Three lower bounds compared for a linear-plus-quadratic potential on the half-line

(a) A particle on the half-line x > 0, with ψ(0) = 0, has H = −d²/dx² + V with V = 4x² + 2x (ħ²/2m = 1). E₀ is its lowest energy. Bound E₀ by a solvable potential, by a factorization and by Temple's inequality.
(b) As in (a), with V = 4x² + 9x.

Bounds are rounded outwards (lower ones down, upper ones up). Gaps, percentages and ratios of misses come from the rounded numbers as printed.

(a) Writing ψ = xf(x) makes f a radial function in 3 dimensions, with ∇²f = f″ + 2f′/x and weight x².

The isotonic potential V₀ = 4x² − 5/(36x²) has levels eₙ = 2(4n + 8/3). Since
  x²(V − V₀ − 3/2) = 2x³ − 3x²/2 + 5/36 = (x − 1/2)²(2x + 1/2) + 1/72 ≥ 0
min–max gives E₀ ≥ 16/3 + 3/2 = 41/6.

For real W(x), integrating ‖f′ + Wf‖² by parts gives H = A†A + U, with A = d/dx + W and U = V + div W − W², where div W = W′ + 2W/x (it is enough to treat f that vanish near x = 0). As A†A ≥ 0, E₀ ≥ inf U, and a number lies under U if the difference can be written with no negative term. With W = bx + a, U = (4 − b²)x² + (2 − 2ab)x + 3b − a² + 2a/x, and inf U is largest near a = 0.230 and b = 2.00. For W = 2x + 1/4,
  div W = 6 + 1/(2x) and W² = 4x² + x + 1/16
  U = x + 95/16 + 1/(2x)
  x(U − 22/3) = x² − 67x/48 + 1/2 = (x − 67/96)² + 119/9216 ≥ 0
so E₀ ≥ 22/3 > 7.33.

Let E₁ be the next level. The isotonic potential V₀ = 4x² − 2/(9x²) has levels eₙ = 2(4n + 7/3). Since
  x²(V − V₀ − 9/5) = 2x³ − 9x²/5 + 2/9 = (x − 3/5)²(2x + 3/5) + 7/1125 ≥ 0
min–max gives E₁ ≥ 38/3 + 9/5 = 217/15 > 43/3. If E₁ ≥ ρ, then (H − E₀)(H − ρ) ≥ 0, so a state of mean energy η < ρ and variance σ² gives Temple's bounds η − σ²/(ρ − η) ≤ E₀ ≤ η.

For f = (1 + 3x)φ with φ = e^(−3x), (H − 8)f = (12x³ + 10x² − 49x + 19)φ. Averaging over the normalized φ², ⟨xⁿ⁺¹⟩/⟨xⁿ⟩ = (n + 3)/6, so ⟨x⟩ = 1/2, ⟨x²⟩ = 1/3, ⟨x³⟩ = 5/18, ⟨x⁴⟩ = 5/18, ⟨x⁵⟩ = 35/108 and ⟨x⁶⟩ = 35/81. Then
  ‖f‖² = ⟨9x² + 6x + 1⟩ = 3 + 3 + 1 = 7
  (f, (H − 8)f) = ⟨36x⁴ + 42x³ − 137x² + 8x + 19⟩ = 10 + 35/3 − 137/3 + 4 + 19 = −1
  ‖(H − 8)f‖² = ⟨144x⁶ + 240x⁵ − 1076x⁴ − 524x³ + 2781x² − 1862x + 361⟩ = 560/9 + 700/9 − 2690/9 − 1310/9 + 927 − 931 + 361 = 473/9
so η = 8 + (−1)/7 = 55/7 and σ² = (473/9)/7 − (1/7)² = 3302/441. Thus E₀ ≥ 55/7 − (3302/441)/(43/3 − 55/7) = 1367/204 > 6.70.

So 7.33 ≤ E₀ ≤ 7.86, a gap of 7.0% of the zero-point energy. Numerically (uncertified) E₀ ≈ 7.545. On the same scale the lower bounds 6.83, 7.33 and 6.70 miss it by 9.5%, 2.8% and 11%, and the upper by 4.2%. Here the factorization comes 0.715/0.215 ≈ 3.3 times closer than the solvable potential.

(b) The Coulomb potential V₀ = −4/x has levels eₙ = −4/(n + 1)². Since
  x(V − V₀ − 67/5) = 4x³ + 9x² − 67x/5 + 4 = 4x(x − 1/2)² + 13(x − 36/65)² + 4/325 ≥ 0
min–max gives E₀ ≥ −4 + 67/5 = 47/5.

With W = bx + a, U = (4 − b²)x² + (9 − 2ab)x + 3b − a² + 2a/x, and inf U is largest near a = 0.814 and b = 2.00. For W = 2x + 1,
  div W = 6 + 2/x and W² = 4x² + 4x + 1
  U = 5x + 5 + 2/x
  x(U − 45/4) = 5x² − 25x/4 + 2 = 5(x − 5/8)² + 3/64 ≥ 0
so E₀ ≥ 45/4 = 11.25.

The Coulomb potential V₀ = −10/x has levels eₙ = −25/(n + 1)². Since
  x(V − V₀ − 556/25) = 4x³ + 9x² − 556x/25 + 10 = (x − 4/5)²(4x + 15) + (2/5)(x − 1)² ≥ 0
min–max gives E₁ ≥ −25/4 + 556/25 = 1599/100 > 63/4.

For f = (1 + 3x)φ with φ = e^(−3x), (H − 13)f = (12x³ + 31x² − 57x + 14)φ. Averaging over the normalized φ², ⟨xⁿ⁺¹⟩/⟨xⁿ⟩ = (n + 3)/6, so ⟨x⟩ = 1/2, ⟨x²⟩ = 1/3, ⟨x³⟩ = 5/18, ⟨x⁴⟩ = 5/18, ⟨x⁵⟩ = 35/108 and ⟨x⁶⟩ = 35/81. Then
  ‖f‖² = ⟨9x² + 6x + 1⟩ = 3 + 3 + 1 = 7
  (f, (H − 13)f) = ⟨36x⁴ + 105x³ − 140x² − 15x + 14⟩ = 10 + 175/6 − 140/3 − 15/2 + 14 = −1
  ‖(H − 13)f‖² = ⟨144x⁶ + 744x⁵ − 407x⁴ − 3198x³ + 4117x² − 1596x + 196⟩ = 560/9 + 2170/9 − 2035/18 − 2665/3 + 4117/3 − 798 + 196 = 1301/18
so η = 13 + (−1)/7 = 90/7 and σ² = (1301/18)/7 − (1/7)² = 9089/882. Thus E₀ ≥ 90/7 − (9089/882)/(63/4 − 90/7) = 6776/729 > 9.29.

So 11.25 ≤ E₀ ≤ 12.86, a gap of 13% of the zero-point energy. Numerically (uncertified) E₀ ≈ 12.338. On the same scale the lower bounds 9.40, 11.25 and 9.29 miss it by 24%, 8.8% and 25%, and the upper by 4.2%. Here the factorization comes 2.938/1.088 ≈ 2.7 times closer than the solvable potential.